Temple's bound with a proved gap for a 16-site piece of the square lattice in the Hubbard model

The sites, with one orbital each, lie on a square grid:

     1   2
     3   4   5   6
     7   8       9  10
11  12  13  14  15  16

The 20 nearest-neighbour bonds are 1–2, 3–4–5–6, 7–8, 9–10, 11–12–13–14–15–16, 1–3, 2–4, 3–7, 4–8, 6–9, 7–12, 8–13, 9–15 and 10–16. The Hamiltonian is H = −t Σ hᵢⱼ + Σ εᵢnᵢ + U Σ nᵢ↑nᵢ↓, where hᵢⱼ = Σσ (c†ᵢσ cⱼσ + h.c.) hops along a bond. Here t = 1 and U = 3, so energies are in units of t. The site energy εᵢ is −2 on site 1, and 0 elsewhere.

With four electrons and total spin 0, this finite lattice model has 5,440 multiplets, with energies E₀ ≤ E₁ ≤ …. We bound E₀ from both sides, using only products of the Hamiltonian with vectors.

Bounds are rounded outwards: lower ones (including Temple's ρ) down, and upper ones (the mean energies) up. Differences and percentages come from the printed numbers.

Temple's inequality says that a state with mean energy m and variance σ² gives E₀ ≥ m − σ²/(ρ − m), provided that m < ρ ≤ E₁. It follows from ⟨(H − E₀)(H − ρ)⟩ ≥ 0. A Ritz value for E₁ is an upper bound, so it can't serve as ρ. But the repulsion is positive, so no level Eⱼ falls as U grows, and at U = 0 all are known. The one-electron levels are −3.1124, −2.4120, −2.1875, −1.6357, −1.0389, −0.9157, −0.4793, −0.2762, 0.0991, 0.4005, 0.5716, 1.0261, 1.1003, 1.8723, 2.2628 and 2.7248. Listing their occupations from the lowest up, the free singlets begin:

level | occupations | energy
E₀ | 22 | −11.0488
E₁ | 211 | −10.8243
E₂ | 202 | −10.5998
E₃ | 2101 | −10.2725
E₄ | 121 | −10.1239
E₅ | 2011 | −10.0480

The free E₁ gives ρ = −10.825, but at U = 3 the best trial state has m = −10.306355, which is above it. So start from E₄ ≥ −10.124 and raise U in steps, with the start and the steps planned from the numerical low spectrum up to the final U. Eⱼ ≥ x means that at most j levels lie below x, so finding i of them in a window under x leaves at most j − i below the window, there and at all larger U. Residuals verify each value to 10⁻⁴ (0.07 s in all, without the planning).

U | known | eigenvalues found below that | conclusion
0.3 | E₄ ≥ −10.124 | −10.1310 | E₃ ≥ −10.132
1.25 | E₃ ≥ −10.132 | −10.1371 | E₂ ≥ −10.138
2.1 | E₂ ≥ −10.138 | −10.1421 | E₁ ≥ −10.143

So ρ = −10.143 is valid at U = 3, whereas such a chain from E₂ or E₃ is estimated to end near −10.62 or −10.30. The trial states are Lanczos vectors grown from the free ground singlet, which has Σ⟨nᵢ↑nᵢ↓⟩ = 0.34221 + 0.01443 + 0.02679 + 0.01737 + 0.00086 + 0.00117 + 0.01218 + 0.01763 + 0.01020 + 0.00291 + 0.00026 + 0.01036 + 0.02116 + 0.00798 + 0.01588 + 0.00349 = 0.50488, and so m ≈ −11.0488 + 3×0.50488. The tridiagonal matrix begins with −9.53, −3.94, −1.62, 0.39, 1.12 on its diagonal and 1.70, 3.50, 4.64, 6.30 beside it. Lehmann's bound is Temple's for the vector of the same Krylov space that makes it highest. Widths are shares of the 0.772 that m gains in all.

Lanczos steps | m ≥ E₀ | σ² | ρ − m | Temple | width | Lehmann | width
0 | −9.534 | 2.89 | −0.609 | no bound | – | no bound | –
1 | −10.011 | 0.895 | −0.132 | no bound | – | no bound | –
2 | −10.142 | 0.405 | −0.001 | no bound | – | no bound | –
3 | −10.1957 | 0.276 | 0.0527 | −15.5 | 687% | −13.6 | 441%
4 | −10.2395 | 0.2026 | 0.0965 | −12.34 | 272% | −11.28 | 135%
6 | −10.281 | 0.0695 | 0.138 | −10.79 | 66% | −10.50 | 28%
8 | −10.2972 | 0.0249 | 0.1542 | −10.46 | 21% | −10.362 | 8.4%
10 | −10.303 | 0.00904 | 0.160 | −10.360 | 7.4% | −10.325 | 2.8%
12 | −10.3053 | 0.00290 | 0.1623 | −10.324 | 2.4% | −10.3124 | 0.92%
15 | −10.3061 | 0.000541 | 0.1631 | −10.3095 | 0.44% | −10.3075 | 0.18%
20 | −10.30631 | 0.00010 | 0.16331 | −10.30693 | 0.080% | −10.30646 | 0.019%
25 | −10.306355 | 0.0000116 | 0.163355 | −10.306427 | 0.0093% | −10.306375 | 0.0026%

Taking E₀ ≈ −10.306355, after eight steps the upper bound is off by 0.0092 and Temple's by 0.15. The inequality allows the admixed states to sit at ρ, 0.163 above E₀, while their typical excitation energy σ²/(m − E₀) is 0.0249/0.0092 ≈ 2.7. The numerical E₁ ≈ −10.014 in place of ρ would narrow Temple's last bracket by a factor of 1.79. Temple's last bound is −10.306427, and Lehmann's best gives −10.306375 ≤ E₀ ≤ −10.306355. This singlet is nondegenerate, with the next at least 0.163355 higher.